Extended Bose–Hubbard model on the zigzag chain at filling 1

Each site of the infinite zigzag chain (short bonds join i to i + 1, and long bonds i to i + 2) holds any number of bosons, n = b†b. A site has 2 short bonds and 2 long bonds.
H = −Σ_short K_ij − ¼ Σ_long K_ij + 6 Σ_short n_i n_j + (3/2) Σ_long n_i n_j + Σ u_i, with K_ij = b_i†b_j + h.c. and u = 6n(n − 1).
Bound e, the lowest energy per site at mean density ⟨n⟩ = 1.

Bounds and percentage ranges are rounded outwards (lower ends down, upper ends up). Gaps and other percentages come from the printed numbers.

Anderson's bound writes H as a sum of overlapping cluster Hamiltonians h, each at least its lowest level. A chemical potential handles the density: replacing u by v = u − 11n shifts e by −11. Each h conserves N = Σ n, so small N can be diagonalized (levels at or near the minimum are rounded down, to certified floors). For the tail of large N, h is bounded by a sum of one-site floors, since ±K_ij ≤ n_i + n_j, and n_i n_j ≥ 0.
A short bond has h = −K₁₂ + 6n₁n₂ + 0.4(v₁ + v₂). On |1, 1⟩, |2, 0⟩ (symmetrized) it is [−2.8, −2; −2, −4]. For N = 0…5 the lowest levels are 0, −5.4, −5.4881, −0.344, 9.86, 24.871. For whole n the floor is 2.4n² − 7.8n ≥ 5n − 16.8 on each end, so h ≥ 5N − 33.6, which is at least −3.6 from N = 6 on.
A long bond has 1/4 times the h of a short bond.
So e ≥ 11 − 5.4881 − 1.3721 ≥ 4.139.

For the star of bonds around a site, let h be 0.38u − 8.09n at the centre, plus the mean of 0.43u − 7.14n − K + 6n n_centre over its 2 short neighbours, plus the mean of 0.19u − 2.43n − 0.25K + 1.5n n_centre over its 2 long neighbours. For N = 0…6 the lowest levels are 0, −8.202, −11.96, −11.9635, −11.78, −11.723, −11.9, and none is below −11.935 from there to N = 19. For whole n the floor is 2.28n² − 11.62n ≥ 3n − 23.34 on the centre, 1.29n² − 5.36n ≥ 3n − 13.47 on each of 2 tips and 0.57n² − 1.91n ≥ 3n − 10.52 on each of 2 tips, so h ≥ 3N − 71.32, which is at least −11.32 from N = 20 on. The stars add up to H with u replaced by u − 17.66n, so e ≥ 17.66 − 11.9635 ≥ 5.696.

Trial states bound e from above. The best Gutzwiller product of one-site states that was found has probabilities P(0), P(1), … ≈ 0.050, 0.900, 0.050, <0.001, … with |⟨b⟩| = 0.52. From its unrounded amplitudes, on-site energy 0.6091, neighbours' interaction 7.5 and hopping −0.674 give e ≤ 7.436. Products of clusters of 2 sites, holding 1/2 of the short bonds, give 7.167. A pair gas starts from n = 1 everywhere, with energy 7.5. Exciting a bond to (|2, 0⟩ + |0, 2⟩)/√2 costs Δ = 6 and 21/2, with matrix element τ = 2 and 1/2 on short and long bonds. Let ψ be the square root of a distribution that excites disjoint bonds with weight y² each, y = 0.26 and 0.04. As ψ ≥ 0 and no off-diagonal element of H is positive, other hops can be dropped, and a bond that is excited with probability w adds at most w(Δ − 2τ/y). The monomer–dimer recursion gives w ≥ 0.05611 and 0.001250. With 1 and 1 bonds per site that adds at most −0.544, so e ≤ 6.956. Matrix-product states of bond dimension 2, 4, 8 and 12 give 7.021, 6.736, 6.727 and 6.726.

In the table, a cluster's bonds first have equal weights within a class, each with its share of its ends. Then each u, n, K_ij and n_i n_j gets its own weight. The chemical potential is optimized for every entry. Sectors up to the listed N are certified one by one, on symmetric states, which hold the lowest level by Perron–Frobenius. A star's rim is the bonds among its tips. An asterisk means that the tail's floor is reached, so a higher N could do better. Gaps from the reweighted bounds to 6.726 are relative to T = 1.50, the size of the hopping energy in the matrix-product state.
clusters | sites | N ≤ | states in the largest sector | e ≥ (equal) | e ≥ (reweighted) | gap | seconds
bonds | 2, 2 | 24 | 13 | 4.139 | 4.139 | 172% | 0.1
triangles | 3 | 12 | 49 | 6.028 | 6.092 | 42% | 0.2
two triangles on one bond | 4 | 26 | 1834 | 6.354 | 6.507 | 15% | 2
stars | 5 | 32 | 16473 | 5.670 | 5.712 | 68% | 17
stars with their rims | 5 | 32 | 29529 | 6.443 | 6.603 | 8.2% | 35
6 consecutive sites | 6 | 28 | 118728 | 6.502 | 6.644* | 5.5% | 180

For the 6 consecutive sites, leaving the weights of n, of u or of the bonds unoptimized gives 6.608, 6.548 or 6.540. With all weights free, also making equivalent sites agree on every P(n) up to n = 4 gives 6.652. Thus 6.652 ≤ e ≤ 6.726, and the Gutzwiller bound is too high by 47% to 53% of T.

With the hopping scaled by s, using reweighted two triangles on one bond:
s | e ≥ | Gutzwiller e ≤ | its largest |⟨b⟩|
1/4 | 7.447 | 7.500 | 0
1/2 | 7.264 | 7.500 | 0
3/4 | 6.938 | 7.500 | 0
5/4 | 6.016 | 7.194 | 0.69
3/2 | 5.491 | 6.851 | 0.78
2 | 4.381 | 6.002 | 0.86
As e is concave in s, the true hopping energy at s = 1 is at least (4.381 − 6.726)/1 = −2.345 and at most (6.726 − 7.264)/0.5 = −1.076.